Adding strictly correlated electrons to 8 sites of a face-centred cubic lattice

A finite lattice model has any number of electrons, at most one per site. With coordinates in units of 1/√2, the sites are A (1,0,0), B (0,1,0), C (2,1,0), D (1,2,0), E (1,1,1), F (0,2,1), G (2,2,1), H (1,2,2). The Coulomb pair energy 60/r is rounded to w = 60, 42, 35, 30 at squared distances r² = 1, 2, 3, 4. For 0 ≤ x ≤ 0.7 the mean occupations are ρ = A 0.9, B 0.9, C 0.3 + x, D 0.2 + x, E 0.5, F 0.1 + x, G 0.3, H x. A plan is a mixture of configurations (lists of occupied sites) with these means, and V(x) is the least mean repulsion of any plan.

The pair energies are
   B  C  D  E  F  G  H
A 60 60 42 60 35 35 30
B    42 60 60 60 35 35
C       60 60 35 60 35
D          60 60 60 42
E             60 60 60
F                42 60
G                   60

Lower bounds. For a potential u on the sites, let c be the least of repulsion minus summed u over the 256 configurations. Averaging over a plan gives V(x) ≥ c + Σ u_i ρ_i(x), a line of slope u_C + u_D + u_F + u_H. Each u below is optimal at the stated x, and a configuration that attains c is in brackets.
1. At x = 0, u = (180, 180, 162, 162, 180, 130, 130, 100) has c = 324 − 684 = −360 (ABCD) and Σuρ = 547 + 554x, so V ≥ 187 + 554x.
2. At x = 0.7, u = (252, 277, 277, 302, 320, 270, 257, 227) has c = 766 − 1655 = −889 (ABCDEH) and Σuρ = 883.7 + 1076x, so V ≥ −5.3 + 1076x.
3. Lines 1 and 2 cross at x ≈ 0.37, where u = (215, 222, 215, 222, 258, 197, 190, 167) has c = 466 − 1041 = −575 (ABCDH) and Σuρ = 707.9 + 801x, so V ≥ 132.9 + 801x.
4. Lines 1 and 3 cross at x ≈ 0.22, where u = (197, 204, 197, 204, 222, 179, 172, 149) has c = 466 − 951 = −485 (ABCDH) and Σuρ = 641.3 + 729x, so V ≥ 156.3 + 729x.
5. Lines 2 and 3 cross at x ≈ 0.50, where u = (252, 275, 257, 275, 300, 250, 232, 209) has c = 766 − 1568 = −802 (ABCDEH) and Σuρ = 851 + 991x, so V ≥ 49 + 991x.
6. Lines 1 and 4 cross at x ≈ 0.18, where u = (173, 180, 173, 180, 198, 155, 148, 125) has c = 292 − 681 = −389 (ABCF) and Σuρ = 564.5 + 633x, so V ≥ 175.5 + 633x.
7. Lines 3 and 4 cross at x ≈ 0.33, where u = (215, 222, 204, 211, 247, 197, 179, 167) has c = 466 − 1019 = −553 (ABCDH) and Σuρ = 693.6 + 779x, so V ≥ 140.6 + 779x.
8. Lines 3 and 5 cross at x ≈ 0.44, where u = (215, 240, 215, 240, 258, 215, 190, 167) has c = 514 − 1125 = −611 (ABCDF) and Σuρ = 729.5 + 837x, so V ≥ 118.5 + 837x.
9. Lines 2 and 5 cross at x ≈ 0.64, where u = (252, 268, 264, 282, 300, 250, 246, 216) has c = 766 − 1582 = −816 (ABCDEH) and Σuρ = 852.4 + 1012x, so V ≥ 36.4 + 1012x.
10. Lines 1 and 6 cross at x ≈ 0.15, where u = (173, 180, 155, 162, 180, 137, 130, 107) has c = 292 − 645 = −353 (ABCF) and Σuρ = 539.3 + 561x, so V ≥ 186.3 + 561x.
11. Lines 4 and 7 cross at x ≈ 0.31, where u = (208, 215, 197, 204, 233, 190, 172, 160) has c = 466 − 984 = −518 (ABCDH) and Σuρ = 667.7 + 751x, so V ≥ 149.7 + 751x.
12. Lines 5 and 8 cross at x ≈ 0.45, where u = (250, 275, 255, 275, 298, 250, 230, 207) has c = 716 − 1512 = −796 (ABCDFH) and Σuρ = 847 + 987x, so V ≥ 51 + 987x.
13. Lines 2 and 9 cross at x ≈ 0.65, where u = (252, 275, 275, 300, 318, 268, 257, 227) has c = 766 − 1647 = −881 (ABCDEH) and Σuρ = 879.7 + 1070x, so V ≥ −1.3 + 1070x.

Upper bounds. At both ends, and wherever the highest line changes, a plan attains it:
x = 0: 0.3 ABE + 0.2 ABG + 0.1 ABCF + 0.1 ABCG + 0.1 ABD + 0.1 ADE + 0.1 BCE costs 0.3·180 + 0.2·130 + 0.1·292 + 0.1·292 + 0.1·162 + 0.1·162 + 0.1·162 = 187.
Lines 1 and 10, x = 0.7/7 = 0.1: 0.3 ABEG + 0.2 ABCF + 0.2 ABD + 0.1 ABCH + 0.1 ADE + 0.1 BCE costs 0.3·310 + 0.2·292 + 0.2·162 + 0.1·262 + 0.1·162 + 0.1·162 = 242.4.
Lines 10 and 6, x = 10.8/72 = 0.15: 0.25 ABCF + 0.2 ABEG + 0.1 ABCH + 0.1 ABDE + 0.1 ABDG + 0.1 ADE + 0.1 BCE + 0.05 ABDH costs 0.25·292 + 0.2·310 + 0.1·262 + 0.1·342 + 0.1·292 + 0.1·162 + 0.1·162 + 0.05·269 = 270.45.
Lines 6 and 4, x = 19.2/96 = 0.2: 0.3 ABEG + 0.2 ABCF + 0.1 ABCH + 0.1 ABDE + 0.1 ABDH + 0.1 ACDF + 0.1 BCDE costs 0.3·310 + 0.2·292 + 0.1·262 + 0.1·342 + 0.1·269 + 0.1·292 + 0.1·342 = 302.1.
Lines 4 and 11, x = 6.6/22 = 0.3: 0.3 ABCDH + 0.2 ABDE + 0.1 ABCFG + 0.1 ABEG + 0.1 ABFG + 0.1 ACEF + 0.1 BCEF costs 0.3·466 + 0.2·342 + 0.1·464 + 0.1·310 + 0.1·267 + 0.1·310 + 0.1·317 = 375.
Lines 11 and 7, x = 9.1/28 = 0.325: 0.275 ABCDH + 0.175 ABCFG + 0.175 ABDE + 0.125 ABEG + 0.1 BCEF + 0.075 ADEF + 0.05 ABCFH + 0.025 ACEF costs 0.275·466 + 0.175·464 + 0.175·342 + 0.125·310 + 0.1·317 + 0.075·317 + 0.05·452 + 0.025·310 = 393.775.
Lines 7 and 3, x = 7.7/22 = 0.35: 0.3 ABCDH + 0.2 ABCFG + 0.15 ABDE + 0.1 ADEF + 0.1 BCEF + 0.05 ABCEH + 0.05 ABEFG + 0.05 ABEG costs 0.3·466 + 0.2·464 + 0.15·342 + 0.1·317 + 0.1·317 + 0.05·502 + 0.05·507 + 0.05·310 = 413.25.
Lines 3 and 8, x = 14.4/36 = 0.4: 0.4 ABCDH + 0.2 ABEFG + 0.1 ABCFG + 0.1 ABDE + 0.1 ACDEF + 0.1 BCEF costs 0.4·466 + 0.2·507 + 0.1·464 + 0.1·342 + 0.1·532 + 0.1·317 = 453.3.
Lines 8 and 12, x = 67.5/150 = 0.45: 0.45 ABCDH + 0.25 ABEFG + 0.1 ACDEF + 0.1 BCDEF + 0.05 ABCEF + 0.05 ABCFG costs 0.45·466 + 0.25·507 + 0.1·532 + 0.1·557 + 0.05·532 + 0.05·464 = 495.15.
Lines 12 and 5, x = 2/4 = 0.5: 0.2 ABCDFH + 0.2 ABCDH + 0.1 ABCEF + 0.1 ABCFG + 0.1 ABDEG + 0.1 ABEFG + 0.1 ACDEF + 0.1 BCDEH costs 0.2·716 + 0.2·466 + 0.1·532 + 0.1·464 + 0.1·532 + 0.1·507 + 0.1·532 + 0.1·514 = 544.5.
Lines 5 and 9, x = 12.6/21 = 0.6: 0.4 ABCDFH + 0.2 ABCEFG + 0.1 ABCDH + 0.1 ABDEG + 0.1 ACDEF + 0.1 BCDEH costs 0.4·716 + 0.2·764 + 0.1·466 + 0.1·532 + 0.1·532 + 0.1·514 = 643.6.
Lines 9 and 13, x = 37.7/58 = 0.65: 0.4 ABCDFH + 0.15 ABCDEH + 0.15 ABCEFG + 0.1 ABCDFG + 0.1 BCDEH + 0.05 ACDEF + 0.05 ADEFG costs 0.4·716 + 0.15·766 + 0.15·764 + 0.1·746 + 0.1·514 + 0.05·532 + 0.05·514 = 694.2.
Lines 13 and 2, x = 4/6 = 2/3: 11/30 ABCDFH + 2/15 ABCDEH + 2/15 ABCDFG + 2/15 ABCEFG + 0.1 BCDEH + 1/15 ACDEFH + 1/30 ABDEFG + 1/30 ACDEF costs (11/30)·716 + (2/15)·766 + (2/15)·746 + (2/15)·764 + 0.1·514 + (1/15)·759 + (1/30)·789 + (1/30)·532 = 21361/30.
x = 0.7: 0.4 ABCDFH + 0.2 ABCDEH + 0.1 ABCDFG + 0.1 ABCEFG + 0.1 ACDEFH + 0.1 BCDEFG costs 0.4·716 + 0.2·766 + 0.1·746 + 0.1·764 + 0.1·759 + 0.1·814 = 747.9.
Mixing neighbouring plans attains it in between, so V is exact throughout. Its greatest sag below its end-to-end chord is 54.21, and relative to that the largest gap was 68% with 2 lines, 21% with 3 or 4, 4.4% with 5, 2.8% with 6 or 7, 1.5% with 8, 0.59% with 9, 0.57% with 10, 0.36% with 11 and 0.17% with 12.

At a kink two potentials are optimal, so their difference stops a combination of counts n from fluctuating:
x | slope | in every optimal plan
0.1 | 554 → 561 | n(FH) − n(AC) = −1
0.15 | 561 → 633 | n(CDEFGH) = 2
0.2 | 633 → 729 | n(ABCDEFGH) = 4
0.3 | 729 → 751 | n(ABEFH) = 3
0.325 | 751 → 779 | 2n(E) + n(ABCDFGH) = 5
0.35 | 779 → 801 | n(CDEG) = 2
0.4 | 801 → 837 | n(BDF) = 2
0.45 | 837 → 987 | 8n(CEGH) + 7n(ABDF) = 37
0.5 | 987 → 991 | n(ACEGH) = 3
0.6 | 991 → 1012 | 2n(G) + n(CDH) − n(B) = 2, and also n(CDG) = 2
0.65 | 1012 → 1070 | 18n(DEF) + 11n(CGH) + 7n(B) = 65, and also n(BDEF) = 3
2/3 | 1070 → 1076 | n(BCDEF) = 4
For any bias b between 837 and 987, V(x) − bx is least at x = 0.45. Of the slope's overall rise of 522, the kinks where the total number is sharp carry 96 at x = 0.2 (four electrons) and 150 at x = 0.45 (five electrons).